Boundary terms in a cluster bound for the t–J–V model on the zigzag ladder at n = 1/3

Spin-½ electrons move on an infinite one-dimensional lattice, and the operators c are projected so that no site is doubly occupied. The bonds are of two types:
  α (first neighbours): j–(j+1), with t = −1, V = 2, J = 0.4
  β (second neighbours): j–(j+2), with t = −0.5, V = 1, J = 0.1
Each site has four bonds.

  H = Σ_bonds [−t T_ij + V n_i n_j + J(S_i·S_j − (1/4) n_i n_j)],

with T_ij = Σ_σ (c†_iσ c_jσ + h.c.), n_i = n_i↑ + n_i↓ and S_i the spin at i. There are n = 1/3 electrons per site, and e is the ground-state energy per site.

Take 6 consecutive sites, numbered 1 to 6. Which equalities between the means of equivalent operators raise its lower bound on e most, starting from equal weights?

Bounds are rounded outwards (lower ones down, upper ones up). Gaps and percentages come from the printed numbers.

Averaging a ground state over the lattice's symmetries keeps its energy and gives equivalent terms equal means. So if a cluster operator h has the same total coefficient, for each type of term, as one cell of H − μ Σ n_i, then e − (1/3)μ = ⟨h⟩, which is at least the lowest level λ of h over all sectors of particle number and Sᶻ. Each bound has its own best μ, and a cluster's means refer to a mixture of the lowest states of h with the right density. The cluster has the bonds α 12 23 34 45 56, β 13 24 35 46. Equal weights give
  h = 0.2(T_12 + T_23 + T_34 + T_45 + T_56) + 0.125(T_13 + T_24 + T_35 + T_46) + 0.08(S_1·S_2 + S_2·S_3 + S_3·S_4 + S_4·S_5 + S_5·S_6) + 0.38(n_1 n_2 + n_2 n_3 + n_3 n_4 + n_4 n_5 + n_5 n_6) + 0.025(S_1·S_3 + S_2·S_4 + S_3·S_5 + S_4·S_6) + (39/160)(n_1 n_3 + n_2 n_4 + n_3 n_5 + n_4 n_6) − μ[(1/6)(n_1 + n_2 + n_3 + n_4 + n_5 + n_6)],
and e ≥ −0.4425 at μ ≈ 0.00. The largest sector has 90 states. Some of the means that should agree are (uncertified)
  T_12 −0.926, T_23 −0.215, T_34 0.080;
  T_13 0.145, T_24 −0.227;
  n_1 0.392, n_2 0.564, n_3 0.043.

Upper bounds come from trial states. Uncorrelated sites, filled at random, have energy 23/72. A Fermi sea with one fixed spin direction on each site in a tripled cell (a net spin of 0.17 per site, densities that differ by up to 0.53 on equivalent sites) gives e ≤ −0.2985. Matrix-product states of bond dimension 16, 40 and 100 give e ≤ −0.3139, −0.3143 and −0.3144. A gap is the distance from a lower bound to −0.3144, relative to the energy 23/72 + 0.3144 ≈ 0.6338 gained over the uncorrelated sites.

If operators F and G are equivalent in the lattice, a multiple of F − G may be added to h, and the best one forces ⟨F⟩ = ⟨G⟩. Below, operators are averaged over the permutations generated by (1 6)(2 5)(3 4). For the five types of operator whose means disagree most, among simple ones on up to three orbitals, imposing just the most violated relation gives
  T_34 − T_12, with mean 1.006: e ≥ −0.3584;
  n_2 − n_3, with mean 0.521: e ≥ −0.3756;
  n_1 T_45 − n_2 T_56, with mean 0.412: e ≥ −0.3987;
  T_13 − T_24, with mean 0.372: e ≥ −0.4116;
  n_2 n_5 − n_1 n_4, with mean 0.296: e ≥ −0.3985.
Each step below makes such trials and keeps the best, reoptimizing all coefficients.
step | F | G | ⟨F⟩, ⟨G⟩ before | both after | lower bound | its rise as a share of the starting gap
1 | T_34 | T_12 | 0.080, −0.926 | −0.435 | −0.3584 | 66%
2 | T_24 | T_13 | 0.114, −0.043 | 0.098 | −0.3507 | 6.0%
3 | n_2 T_35 | n_1 T_24 | 0.062, −0.069 | −0.047 | −0.3478 | 2.3%
4 | T_23 | T_34 | −0.274, −0.495 | −0.434 | −0.3438 | 3.1%
5 | n_3 T_46 | n_2 T_35 | 0.043, −0.022 | −0.010 | −0.3409 | 2.3%
6 | n_3 T_26 | n_2 T_15 | 0.027, −0.012 | −0.006 | −0.3401 | 0.6%
7 | n_1 n_4 | n_2 n_5 | 0.229, 0.185 | 0.209 | −0.3397 | 0.3%
8 | n_2 T_13 | n_3 T_24 | −0.001, −0.014 | 0.00001 | −0.3390 | 0.5%

Steps 3, 5, 6, 7 and 8 bring in operators that h did not contain. Rounded to three decimals, the final certificate, at μ = 0.485, adds to h
  0.274(T_34 − T_12) + 0.187(T_24 − T_13) + 0.161(n_2 T_35 − n_1 T_24) + 0.075(T_23 − T_34) + 0.176(n_3 T_46 − n_2 T_35) + 0.041(n_3 T_26 − n_2 T_15) + 0.034(n_1 n_4 − n_2 n_5) + 0.316(n_2 T_13 − n_3 T_24).
With 0, 1, 2, … electrons the lowest levels are about 0.00, −0.483, −0.501, −0.459, −0.17, 0.55, 2.21. The proved minimum gives e ≥ −0.5010 + 0.485 × 1/3 ≥ −0.3394. A separate certificate, not shown, has less rounded coefficients, and its own minimum over all particle numbers gives −0.3390.

Optimizing the weights of H's terms imposes 11 relations and gives −0.3419. Whole families, with S_ij = ½ c†_i σ c_j + h.c. (σ being the Pauli matrices), add to that:
family | more relations | lower bound | share of that gap closed
+ n_k T_ij | 14 | −0.3390 | 11%
+ S_k·S_ij | 14 | −0.3390 | 11%
+ T_ij | 1 | −0.3410 | 3.3%
+ n_i n_j | 1 | −0.3418 | 0.4%
+ the families on up to two orbitals together | 3 | −0.3410 | 3.3%
+ the families on up to three orbitals together | 49 | −0.3390 | 11%
The single families' largest mismatches at the optimized weights are n_3 T_26 0.025 against n_2 T_15 −0.032; S_2·S_15 0.024 against S_3·S_26 −0.019; T_14 0.032 against T_25 0.012; n_2 n_5 0.216 against n_1 n_4 0.215.
The families S_i·S_j, n_k n_i n_j and n_k S_i·S_j, with 19 relations in all, gain next to nothing alone and have no row. The last row took 0.3 s from a warm start, and the eight chosen relations reach 100% of its gain over their starting point.

The gap 0.0246 of the best bound splits among the terms of H by the difference of their uncertified means:
term | coefficient per site | mean in the bound | in the best trial state | part of the gap
T_ij on α bonds | 1 | −0.4496 | −0.4431 | 0.007
S_i·S_j on α bonds | 0.4 | 0.0000 | −0.0028 | −0.001
n_i n_j on α bonds | 1.9 | 0.0000 | 0.0063 | 0.012
T_ij on β bonds | 0.5 | 0.1184 | 0.1047 | −0.007
S_i·S_j on β bonds | 0.1 | −0.0429 | −0.0313 | 0.001
n_i n_j on β bonds | 0.975 | 0.0571 | 0.0702 | 0.013

Result: −0.3390 ≤ e ≤ −0.3144, a gap of 3.9%. The lower bound comes from the separate certificate for step 8. The best mean-field energy found, −0.2985, is too high by 0.0159 to 0.0405.